# What squares of pair operators can't prove: 6 electrons in 6 orbitals of carbon disulfide with its S1–C–S3 angle at 95°

Carbon disulfide (CS₂, SMILES S=C=S, with its heavy atoms numbered from the left), with its S1–C–S3 angle set to 95°. It lies in the yz plane. Bond lengths in Å: S1–C, C–S3 1.55. We keep 6 electrons in 6 localized RHF/cc-pVDZ orbitals, and freeze the other 32. Filled in the mean field: 1 = σ(S1–C), 2 = πx(S1–C), 3 = π(S1–C). Empty: 4 = πx*(S1–C–S3), 5 = σ*(S1–C–S3), 6 = σ*(S1–C). Only the repulsion integrals that round to at least 20 millihartree in size are kept, and the mean field of the others is included in h.

H = Σ h_pq E_pq + ½ Σ (pq|rs) (E_pq E_rs − δ_qr E_ps), where E_pq = a†_p↑ a_q↑ + a†_p↓ a_q↓. It is defined by these rounded integrals, in units of 10 millihartree, with h_pq = h_qp and (pq|rs) = (qp|rs) = (rs|pq). Any others are zero.
h11 = −332, h22 = −247, h33 = −245, h44 = −208, h55 = −211, h66 = −218, h13 = −5, h15 = 8, h16 = −3, h24 = −2, h35 = −6, h36 = −4, h56 = 6
(11|11) = 70, (11|22) = 45, (11|33) = 44, (11|44) = 45, (11|55) = 46, (11|66) = 54, (22|22) = 43, (22|33) = 38, (22|44) = 35, (22|55) = 33, (22|66) = 42, (33|33) = 42, (33|44) = 34, (33|55) = 36, (33|66) = 41, (44|44) = 44, (44|55) = 42, (44|66) = 39, (55|55) = 47, (55|66) = 40, (66|66) = 50
(12|12) = 5, (13|13) = 5, (14|14) = 3, (15|15) = 4, (16|16) = 11, (23|23) = 2, (24|24) = 7, (26|26) = 3, (35|35) = 7, (36|36) = 3, (45|45) = 2, (46|46) = 3, (56|56) = 2
(11|15) = −5, (11|16) = −6, (11|24) = −4, (11|35) = −3, (11|36) = 4, (11|56) = 3, (22|13) = 2, (22|16) = 3, (22|24) = 4, (22|35) = 3, (22|56) = 2, (33|13) = 2, (33|16) = 2, (33|24) = 2, (33|35) = 4, (44|15) = −2, (44|16) = −7, (44|24) = −6, (44|35) = −5, (44|36) = 3, (44|56) = 2, (55|15) = −2, (55|16) = −7, (55|24) = −6, (55|35) = −6, (55|36) = 3, (55|56) = 2, (66|15) = −2, (66|16) = −2, (66|56) = 2
(12|14) = −2, (12|46) = 3, (13|16) = 3, (13|24) = 2, (13|35) = 3, (13|56) = 2, (14|46) = −2, (15|56) = −2, (16|24) = 6, (16|35) = 6, (16|36) = −3, (24|35) = 6, (24|36) = −2, (35|36) = −2

Proved bounds are rounded outwards, and gaps and percentages come from the printed numbers. Means, estimates and other approximate numbers below are rounded one at a time, so a list of them can miss its exact total in the last digit, and one that shows as zero may just be small.

A lower bound L on the lowest energy E of 6 electrons is proved by writing H − L as a sum of squares |A|² = A†A, plus terms that vanish for 6 electrons. Suppose that each A is a linear combination of annihilators and products of two annihilators, or is the adjoint of one. These are the D and Q conditions on the two-electron density matrix. How high can L be? It can't exceed the mean of H under any linear rule for taking means that gives 1 the mean 1, those vanishing terms the mean 0, and each such square a nonnegative mean, even if no state has those means. The aim is to build such a rule by hand, with as low an energy as possible, and then to find a square of another type that rules it out.

## How pairs couple

The mean-field determinant Φ = |222000⟩ has the energy −2·332 − 2·247 − 2·245 + 70 + 43 + 42 + 4·45 + 4·44 + 4·38 − 2·5 − 2·5 − 2·2 = −1009. Let P_pp = a_p↓ a_p↑ and P_pq = a_q↓ a_p↑ + a_p↓ a_q↑ remove singlet pairs, and let R_pq = (√2 a_q↑ a_p↑, a_q↓ a_p↑ + a_q↑ a_p↓, √2 a_q↓ a_p↓) remove a triplet pair. Write P12 for P_pq with p = 1 and q = 2, and so on. Each of these operators with p ≠ q is √2 times a normalized one.

H moves a normalized pair from the filled orbitals i, j to the empty orbitals a, b with the amplitude (ia|jb) + (ib|ja) for a singlet and (ia|jb) − (ib|ja) for a triplet, except that each doubly occupied orbital brings a factor 1/√2. Where that factor occurs once, we use 0.7, which keeps the numbers rational and just shrinks that excitation by 1%.

| singlet from | to 44 | to 45 | to 46 | to 55 | to 56 | to 66 |
| --- | --- | --- | --- | --- | --- | --- |
| 11 | 3 | 0 | 0 | 4 | 0 | 11 |
| 12 | 0 | 0 | 6 | 0 | 0 | 0 |
| 13 | 0 | 0 | 0 | 0 | 6 | −4.2 |
| 22 | 7 | 0 | 0 | 0 | 0 | 3 |
| 23 | 0 | 6 | −2 | 0 | 0 | 0 |
| 33 | 0 | 0 | 0 | 7 | −2.8 | 3 |

| triplet from | to 45 | to 46 | to 56 |
| --- | --- | --- | --- |
| 12 | 0 | −6 | 0 |
| 13 | 0 | 0 | −6 |
| 23 | 6 | −2 | 0 |

## A density matrix that no state has

In a real state, each excitation with the amplitude t has to be paid for with a probability t² of being excited. But pair operators can't tell whether several excitations share the same probability. Choose some filled orbitals and as many empty ones, and let Ω be Φ with all the electrons of the first moved into the second. Match the pairs in the first set one-to-one with those in the second, singlets with singlets and triplets with triplets, and let χ be the sum of those pair excitations of Φ, each with the sign that lowers the energy. Then take means with
ρ = (|Φ⟩⟨Φ| + t |χ⟩⟨Φ| + t |Φ⟩⟨χ| + t² |Ω⟩⟨Ω|)/(1 + t²).
With two or more orbitals in each set, this isn't a positive operator. But if A removes two electrons, with the vectors of coefficients x on the chosen filled pairs and y on the chosen empty ones, then |AΦ| ≥ |x|, |AΩ| ≥ |y| and |⟨Aχ|AΦ⟩| ≤ |x||y|. So the mean of |A|² is at least (|x| − t|y|)²/(1 + t²) ≥ 0. The same holds if A adds two, with x and y exchanged, and operators that add or remove one electron don't see χ at all. With v = −⟨χ|H|Φ⟩, which is the sum of the sizes of the matched amplitudes with each triplet counted three times, and Δ for the energy of Ω above Φ, the mean of H lies (2tv − t²Δ)/(1 + t²) below that in Φ. The best t makes this √(Δ²/4 + v²) − Δ/2. Of the choices that empty just one orbital, the table has only the main ones.

| emptied | filled | v for the best matching | Δ | lowering |
| --- | --- | --- | --- | --- |
| 1 | 6 | 11 | 192 | 0.63 |
| 2 | 4 | 7 | 71 | 0.68 |
| 3 | 5 | 7 | 67 | 0.72 |
| 12 | 45 | 4 + 7 = 11 | 244 | 0.49 |
| 12 | 46 | 11 + 6 + 7 + 3·6 = 42 | 247 | 6.95 |
| 12 | 56 | 11 | 244 | 0.49 |
| 13 | 45 | 3 + 7 = 10 | 233 | 0.43 |
| 13 | 46 | 11 | 238 | 0.51 |
| 13 | 56 | 11 + 6 + 7 + 3·6 = 42 | 247 | 6.95 |
| 23 | 45 | 7 + 6 + 7 + 3·6 = 38 | 182 | 7.62 |
| 23 | 46 | 7 + 2 + 3 + 3·2 = 18 | 175 | 1.83 |
| 23 | 56 | 3 + 7 = 10 | 180 | 0.55 |
| 123 | 456 | 11 + 6 + 6 + 7 + 6 + 7 + 3·6 + 3·6 + 3·6 = 97 | 346 | 25.34 |

The best choice has Ω = |000222⟩ and
χ = (−P66†P11 − 0.5 P46†P12 − 0.5 P56†P13 − P44†P22 − 0.5 P45†P23 − P55†P33 + 0.5 R46†·R12 + 0.5 R56†·R13 − 0.5 R45†·R23) Φ.
The best t is the unrounded lowering divided by v, so take t = 0.26. The mean of H is then −1009 − 27.0504/1.0676 ≤ −1034.33, and no proof from these squares can give a higher L.

For comparison, diagonalizing gives E ≈ −1015.52, and solving the semidefinite program shows that the best such proof gives L ≈ −1049.31 (both computed, not proved). So the true correlation energy is about 6.52, these squares allow 40.31, and ρ accounts for 56% of the difference.

## Looking for a square that it makes negative

The flaw in ρ is that one rare event, Ω, supports many excitations at once. An operator that undoes one electron's excitation can see that, because it meets every pair excitation that this electron is part of. So try squares of A + Σ c B, where A is E_ia, or the spin vector S_ia = ½ a_i† σ a_a with σ the Pauli matrices, and each B is an excitation E_bj or S_bj. Here i and j are among the orbitals that Ω empties, and a and b among those that it fills. Leaving out the factor 1/(1 + t²), the mean of |E_ia|² is 2t², from Ω, that of |E_bj|² is 2, from Φ, and that of E_ia†E_bj is t m, where m = ⟨χ|E_ai E_bj|Φ⟩. Different B have no cross terms. The best coefficients are therefore c = −t m/2, and leave (2 − Σ m²/2) t². For spin vectors, with m = ⟨χ|S_ai·S_bj|Φ⟩, each 2 becomes 1.5.

| A | m | lowest mean, divided by t² |
| --- | --- | --- |
| E16 | −2 with E61, −4 with E42, −4 with E53 | −16.00 |
| E24 | −4 with E61, −2 with E42, −4 with E53 | −16.00 |
| E35 | −4 with E61, −4 with E42, −2 with E53 | −16.00 |

The lowest mean is exactly zero for the other choices of A, which are E14, E15, E25, E26, E34, E36, S14, S15, S16, S24, S25, S26, S34, S35 and S36.

So ρ fails the G condition. Take the square |E16 + 0.26 E61 + 0.52 E42 + 0.52 E53|². Its values in Φ, between Φ and χ, and in Ω are 1.2168, −4.68 and 2, so its mean is
(1.2168 − 9.36 t + 2 t²)/(1 + t²) ≈ −1.0.
A square can't have a negative mean in any state, so no state, pure or mixed, has the one- and two-electron density matrices of ρ.

## What such squares add to the proof

A square can raise L only if it is negative under every rule that reaches L, and it stays useful in a tight proof only if it is nearly zero in the true ground state. These can pull apart, so beside each of the most negative ones, up to five in all, try the same operators with the coefficients that make it smallest in the ground state. The last column is the rise in the best L when that one square is allowed too (computed, not proved).

| operator to square | mean with ρ | mean in the ground state | rise in L |
| --- | --- | --- | --- |
| E16 + 0.26 E61 + 0.52 E42 + 0.52 E53 | −1.013 | 0.944 | 4.15 |
| E16 + 0.05 E61 + 0.07 E42 + 0.06 E53 | −0.155 | 0.002 | 0.65 |
| E24 + 0.52 E61 + 0.26 E42 + 0.52 E53 | −1.013 | 0.807 | 4.22 |
| E24 + 0.07 E61 + 0.08 E42 + 0.15 E53 | −0.317 | 0.047 | 0.00 |
| E35 + 0.52 E61 + 0.52 E42 + 0.26 E53 | −1.013 | 0.812 | 3.67 |
| E35 + 0.06 E61 + 0.15 E42 + 0.07 E53 | −0.293 | 0.023 | 0.12 |

## Result

It is proved that squares of pair operators alone can't give a bound above −1034.33 for this Hamiltonian, which is about 188 millihartree below the computed E. With all the squares in the last table they would give about −1042.70, and with every square of a one-electron operator (the full G condition) about −1016.00.

# The same method for 6 electrons in 6 orbitals of carbon disulfide with its S1–C–S3 angle at 135°

Carbon disulfide (CS₂, SMILES S=C=S, with its heavy atoms numbered from the left), with its S1–C–S3 angle set to 135°. It lies in the yz plane. Bond lengths in Å: S1–C, C–S3 1.55. We keep 6 electrons in 6 localized RHF/cc-pVDZ orbitals, and freeze the other 32. Filled in the mean field: 1 = σ(S1–C), 2 = πx(S1–C), 3 = π(S1–C). Empty: 4 = πx*(S1–C–S3), 5 = σ*(S1–C–S3), 6 = σ*(S1–C). Only the repulsion integrals that round to at least 20 millihartree in size are kept, and the mean field of the others is included in h.

H = Σ h_pq E_pq + ½ Σ (pq|rs) (E_pq E_rs − δ_qr E_ps), where E_pq = a†_p↑ a_q↑ + a†_p↓ a_q↓. It is defined by these rounded integrals, in units of 10 millihartree, with h_pq = h_qp and (pq|rs) = (qp|rs) = (rs|pq). Any others are zero.
h11 = −338, h22 = −248, h33 = −248, h44 = −202, h55 = −202, h66 = −219, h15 = 5, h16 = −2, h24 = −2, h35 = −4, h36 = −4, h56 = 5
(11|11) = 71, (11|22) = 45, (11|33) = 45, (11|44) = 44, (11|55) = 45, (11|66) = 57, (22|22) = 43, (22|33) = 39, (22|44) = 35, (22|55) = 33, (22|66) = 42, (33|33) = 43, (33|44) = 33, (33|55) = 35, (33|66) = 42, (44|44) = 44, (44|55) = 40, (44|66) = 40, (55|55) = 44, (55|66) = 40, (66|66) = 52
(12|12) = 5, (13|13) = 5, (14|14) = 3, (15|15) = 3, (16|16) = 11, (23|23) = 2, (24|24) = 8, (26|26) = 3, (35|35) = 8, (36|36) = 3, (45|45) = 2, (46|46) = 3, (56|56) = 3
(11|15) = −3, (11|16) = −6, (11|24) = −4, (11|35) = −4, (11|36) = 3, (11|56) = 2, (22|16) = 2, (22|24) = 4, (22|35) = 3, (33|16) = 2, (33|24) = 2, (33|35) = 4, (44|15) = −2, (44|16) = −7, (44|24) = −7, (44|35) = −5, (44|36) = 2, (55|15) = −2, (55|16) = −7, (55|24) = −6, (55|35) = −6, (55|36) = 2, (66|16) = −3
(12|14) = −2, (12|46) = 3, (13|15) = −2, (13|16) = 2, (13|35) = 2, (13|56) = 3, (14|46) = −2, (15|56) = −2, (16|24) = 7, (16|35) = 7, (16|36) = −2, (24|35) = 6, (24|36) = −2, (35|36) = −2

A lower bound L on the lowest energy E of 6 electrons is proved by writing H − L as a sum of squares |A|² = A†A, plus terms that vanish for 6 electrons. Suppose that each A is a linear combination of annihilators and products of two annihilators, or is the adjoint of one.

## How pairs couple

The mean-field determinant Φ = |222000⟩ has the energy −2·338 − 2·248 − 2·248 + 71 + 43 + 43 + 4·45 + 4·45 + 4·39 − 2·5 − 2·5 − 2·2 = −1019.

| singlet from | to 44 | to 45 | to 46 | to 55 | to 56 | to 66 |
| --- | --- | --- | --- | --- | --- | --- |
| 11 | 3 | 0 | 0 | 3 | 0 | 11 |
| 12 | 0 | 0 | 7 | 0 | 0 | 0 |
| 13 | 0 | 0 | 0 | 0 | 7 | −2.8 |
| 22 | 8 | 0 | 0 | 0 | 0 | 3 |
| 23 | 0 | 6 | −2 | 0 | 0 | 0 |
| 33 | 0 | 0 | 0 | 8 | −2.8 | 3 |

| triplet from | to 45 | to 46 | to 56 |
| --- | --- | --- | --- |
| 12 | 0 | −7 | 0 |
| 13 | 0 | 0 | −7 |
| 23 | 6 | −2 | 0 |

## A density matrix that no state has

Of the choices that empty just one orbital, the table has only the main ones.

| emptied | filled | v for the best matching | Δ | lowering |
| --- | --- | --- | --- | --- |
| 1 | 6 | 11 | 203 | 0.59 |
| 2 | 4 | 8 | 73 | 0.87 |
| 3 | 5 | 8 | 77 | 0.82 |
| 12 | 45 | 3 + 8 = 11 | 258 | 0.47 |
| 12 | 46 | 11 + 7 + 8 + 3·7 = 47 | 268 | 8.00 |
| 12 | 56 | 11 | 260 | 0.46 |
| 13 | 45 | 3 + 8 = 11 | 258 | 0.47 |
| 13 | 46 | 11 | 260 | 0.46 |
| 13 | 56 | 11 + 7 + 8 + 3·7 = 47 | 268 | 8.00 |
| 23 | 45 | 8 + 6 + 8 + 3·6 = 40 | 194 | 7.92 |
| 23 | 46 | 8 + 2 + 3 + 3·2 = 19 | 198 | 1.81 |
| 23 | 56 | 3 + 8 = 11 | 202 | 0.60 |
| 123 | 456 | 11 + 7 + 7 + 8 + 6 + 8 + 3·7 + 3·7 + 3·6 = 107 | 377 | 28.25 |

The best choice has Ω = |000222⟩ and
χ = (−P66†P11 − 0.5 P46†P12 − 0.5 P56†P13 − P44†P22 − 0.5 P45†P23 − P55†P33 + 0.5 R46†·R12 + 0.5 R56†·R13 − 0.5 R45†·R23) Φ.
The best t is the unrounded lowering divided by v, so take t = 0.26. The mean of H is then −1019 − 30.1548/1.0676 ≤ −1047.24, and no proof from these squares can give a higher L.

For comparison, diagonalizing gives E ≈ −1025.30, and solving the semidefinite program shows that the best such proof gives L ≈ −1059.49 (both computed, not proved). So the true correlation energy is about 6.30, these squares allow 40.49, and ρ accounts for 64% of the difference.

## Looking for a square that it makes negative

| A | m | lowest mean, divided by t² |
| --- | --- | --- |
| E16 | −2 with E61, −4 with E42, −4 with E53 | −16.00 |
| E24 | −4 with E61, −2 with E42, −4 with E53 | −16.00 |
| E35 | −4 with E61, −4 with E42, −2 with E53 | −16.00 |

The lowest mean is exactly zero for the other choices of A, which are E14, E15, E25, E26, E34, E36, S14, S15, S16, S24, S25, S26, S34, S35 and S36.

So ρ fails the G condition. Take the square |E16 + 0.26 E61 + 0.52 E42 + 0.52 E53|². Its values in Φ, between Φ and χ, and in Ω are 1.2168, −4.68 and 2, so its mean is
(1.2168 − 9.36 t + 2 t²)/(1 + t²) ≈ −1.0.
A square can't have a negative mean in any state, so no state, pure or mixed, has the one- and two-electron density matrices of ρ.

## What such squares add to the proof

The last column is the rise in the best L when that one square is allowed too (computed, not proved).

| operator to square | mean with ρ | mean in the ground state | rise in L |
| --- | --- | --- | --- |
| E16 + 0.26 E61 + 0.52 E42 + 0.52 E53 | −1.013 | 0.922 | 7.81 |
| E16 + 0.04 E61 + 0.07 E42 + 0.07 E53 | −0.164 | 0.003 | 2.50 |
| E24 + 0.52 E61 + 0.26 E42 + 0.52 E53 | −1.013 | 0.823 | 5.08 |
| E24 + 0.07 E61 + 0.09 E42 + 0.12 E53 | −0.280 | 0.019 | 0.19 |
| E35 + 0.52 E61 + 0.52 E42 + 0.26 E53 | −1.013 | 0.820 | 5.50 |
| E35 + 0.07 E61 + 0.12 E42 + 0.09 E53 | −0.280 | 0.015 | 0.38 |

## Result

It is proved that squares of pair operators alone can't give a bound above −1047.24 for this Hamiltonian, which is about 219 millihartree below the computed E. With all the squares in the last table they would give about −1049.25, and with every square of a one-electron operator (the full G condition) about −1025.68.

# The same method for 6 electrons in 6 orbitals of carbon disulfide with its S1–C–S3 angle at 180°

Carbon disulfide (CS₂, SMILES S=C=S, with its heavy atoms numbered from the left), with its S1–C–S3 angle set to 180°. It lies along y. Bond lengths in Å: S1–C, C–S3 1.55. We keep 6 electrons in 6 localized RHF/cc-pVDZ orbitals, and freeze the other 32. Filled in the mean field: 1 = σ(S1–C), 2 = πx(S1–C), 3 = πz(S1–C). Empty: 4 = πx*(S1–C–S3), 5 = πz*(S1–C–S3), 6 = σ*(S1–C).

H = Σ h_pq E_pq + ½ Σ (pq|rs) (E_pq E_rs − δ_qr E_ps), where E_pq = a†_p↑ a_q↑ + a†_p↓ a_q↓. It is defined by these rounded integrals, in units of 10 millihartree, with h_pq = h_qp and (pq|rs) = (qp|rs) = (rs|pq). Any others are zero.
h11 = −341, h22 = −249, h33 = −249, h44 = −200, h55 = −200, h66 = −219, h16 = 2, h24 = −2, h35 = −2
(11|11) = 71, (11|22) = 45, (11|33) = 45, (11|44) = 44, (11|55) = 44, (11|66) = 58, (22|22) = 43, (22|33) = 39, (22|44) = 35, (22|55) = 33, (22|66) = 43, (33|33) = 43, (33|44) = 33, (33|55) = 35, (33|66) = 43, (44|44) = 43, (44|55) = 40, (44|66) = 41, (55|55) = 43, (55|66) = 41, (66|66) = 53
(12|12) = 5, (13|13) = 5, (14|14) = 3, (15|15) = 3, (16|16) = 12, (23|23) = 2, (24|24) = 8, (25|25) = 1, (26|26) = 3, (34|34) = 1, (35|35) = 8, (36|36) = 3, (45|45) = 2, (46|46) = 3, (56|56) = 3
(11|16) = −7, (11|24) = −4, (11|35) = −4, (22|16) = 2, (22|24) = 4, (22|35) = 3, (33|16) = 2, (33|24) = 3, (33|35) = 4, (44|16) = −8, (44|24) = −7, (44|35) = −6, (55|16) = −8, (55|24) = −6, (55|35) = −7, (66|16) = −3, (66|24) = −1, (66|35) = −1
(12|14) = −2, (12|26) = 1, (12|46) = 3, (13|15) = −2, (13|36) = 1, (13|56) = 3, (14|26) = 1, (14|46) = −2, (15|36) = 1, (15|56) = −2, (16|24) = 7, (16|35) = 7, (23|45) = 1, (24|35) = 6, (25|34) = 1

A lower bound L on the lowest energy E of 6 electrons is proved by writing H − L as a sum of squares |A|² = A†A, plus terms that vanish for 6 electrons. Suppose that each A is a linear combination of annihilators and products of two annihilators, or is the adjoint of one.

## How pairs couple

The mean-field determinant Φ = |222000⟩ has the energy −2·341 − 2·249 − 2·249 + 71 + 43 + 43 + 4·45 + 4·45 + 4·39 − 2·5 − 2·5 − 2·2 = −1029.

| singlet from | to 44 | to 45 | to 46 | to 55 | to 56 | to 66 |
| --- | --- | --- | --- | --- | --- | --- |
| 11 | 3 | 0 | 0 | 3 | 0 | 12 |
| 12 | 0 | 0 | 8 | 0 | 0 | 0 |
| 13 | 0 | 0 | 0 | 0 | 8 | 0 |
| 22 | 8 | 0 | 0 | 1 | 0 | 3 |
| 23 | 0 | 7 | 0 | 0 | 0 | 0 |
| 33 | 1 | 0 | 0 | 8 | 0 | 3 |

| triplet from | to 45 | to 46 | to 56 |
| --- | --- | --- | --- |
| 12 | 0 | −6 | 0 |
| 13 | 0 | 0 | −6 |
| 23 | 5 | 0 | 0 |

## A density matrix that no state has

Of the choices that empty just one orbital, the table has only the main ones.

| emptied | filled | v for the best matching | Δ | lowering |
| --- | --- | --- | --- | --- |
| 1 | 6 | 12 | 218 | 0.66 |
| 2 | 4 | 8 | 76 | 0.83 |
| 3 | 5 | 8 | 76 | 0.83 |
| 12 | 45 | 3 + 8 = 11 | 270 | 0.45 |
| 12 | 46 | 12 + 8 + 8 + 3·6 = 46 | 286 | 7.22 |
| 12 | 56 | 12 + 1 = 13 | 280 | 0.60 |
| 13 | 45 | 3 + 8 = 11 | 270 | 0.45 |
| 13 | 46 | 12 + 1 = 13 | 280 | 0.60 |
| 13 | 56 | 12 + 8 + 8 + 3·6 = 46 | 286 | 7.22 |
| 23 | 45 | 8 + 7 + 8 + 3·5 = 38 | 200 | 6.98 |
| 23 | 46 | 8 + 3 = 11 | 212 | 0.57 |
| 23 | 56 | 3 + 8 = 11 | 212 | 0.57 |
| 123 | 456 | 12 + 8 + 8 + 8 + 7 + 8 + 3·6 + 3·6 + 3·5 = 102 | 402 | 24.40 |

The best choice has Ω = |000222⟩ and
χ = (−P66†P11 − 0.5 P46†P12 − 0.5 P56†P13 − P44†P22 − 0.5 P45†P23 − P55†P33 + 0.5 R46†·R12 + 0.5 R56†·R13 − 0.5 R45†·R23) Φ.
The best t is the unrounded lowering divided by v, so take t = 0.24. The mean of H is then −1029 − 25.8048/1.0576 ≤ −1053.39, and no proof from these squares can give a higher L.

For comparison, diagonalizing gives E ≈ −1035.20, and solving the semidefinite program shows that the best such proof gives L ≈ −1064.51 (both computed, not proved). So the true correlation energy is about 6.20, these squares allow 35.51, and ρ accounts for 62% of the difference.

## Looking for a square that it makes negative

| A | m | lowest mean, divided by t² |
| --- | --- | --- |
| E16 | −2 with E61, −4 with E42, −4 with E53 | −16.00 |
| E24 | −4 with E61, −2 with E42, −4 with E53 | −16.00 |
| E35 | −4 with E61, −4 with E42, −2 with E53 | −16.00 |

The lowest mean is exactly zero for the other choices of A, which are E14, E15, E25, E26, E34, E36, S14, S15, S16, S24, S25, S26, S34, S35 and S36.

So ρ fails the G condition. Take the square |E16 + 0.24 E61 + 0.48 E42 + 0.48 E53|². Its values in Φ, between Φ and χ, and in Ω are 1.0368, −4.32 and 2, so its mean is
(1.0368 − 8.64 t + 2 t²)/(1 + t²) ≈ −0.87.
A square can't have a negative mean in any state, so no state, pure or mixed, has the one- and two-electron density matrices of ρ.

## What such squares add to the proof

The last column is the rise in the best L when that one square is allowed too (computed, not proved).

| operator to square | mean with ρ | mean in the ground state | rise in L |
| --- | --- | --- | --- |
| E16 + 0.24 E61 + 0.48 E42 + 0.48 E53 | −0.871 | 0.787 | 6.08 |
| E16 + 0.05 E61 + 0.07 E42 + 0.07 E53 | −0.167 | 0.002 | 3.52 |
| E24 + 0.48 E61 + 0.24 E42 + 0.48 E53 | −0.871 | 0.717 | 3.89 |
| E24 + 0.07 E61 + 0.09 E42 + 0.1 E53 | −0.238 | 0.028 | 0.06 |
| E35 + 0.48 E61 + 0.48 E42 + 0.24 E53 | −0.871 | 0.717 | 3.89 |
| E35 + 0.07 E61 + 0.1 E42 + 0.09 E53 | −0.238 | 0.028 | 0.06 |

## Result

It is proved that squares of pair operators alone can't give a bound above −1053.39 for this Hamiltonian, which is about 182 millihartree below the computed E. With all the squares in the last table they would give about −1056.17, and with every square of a one-electron operator (the full G condition) about −1035.51.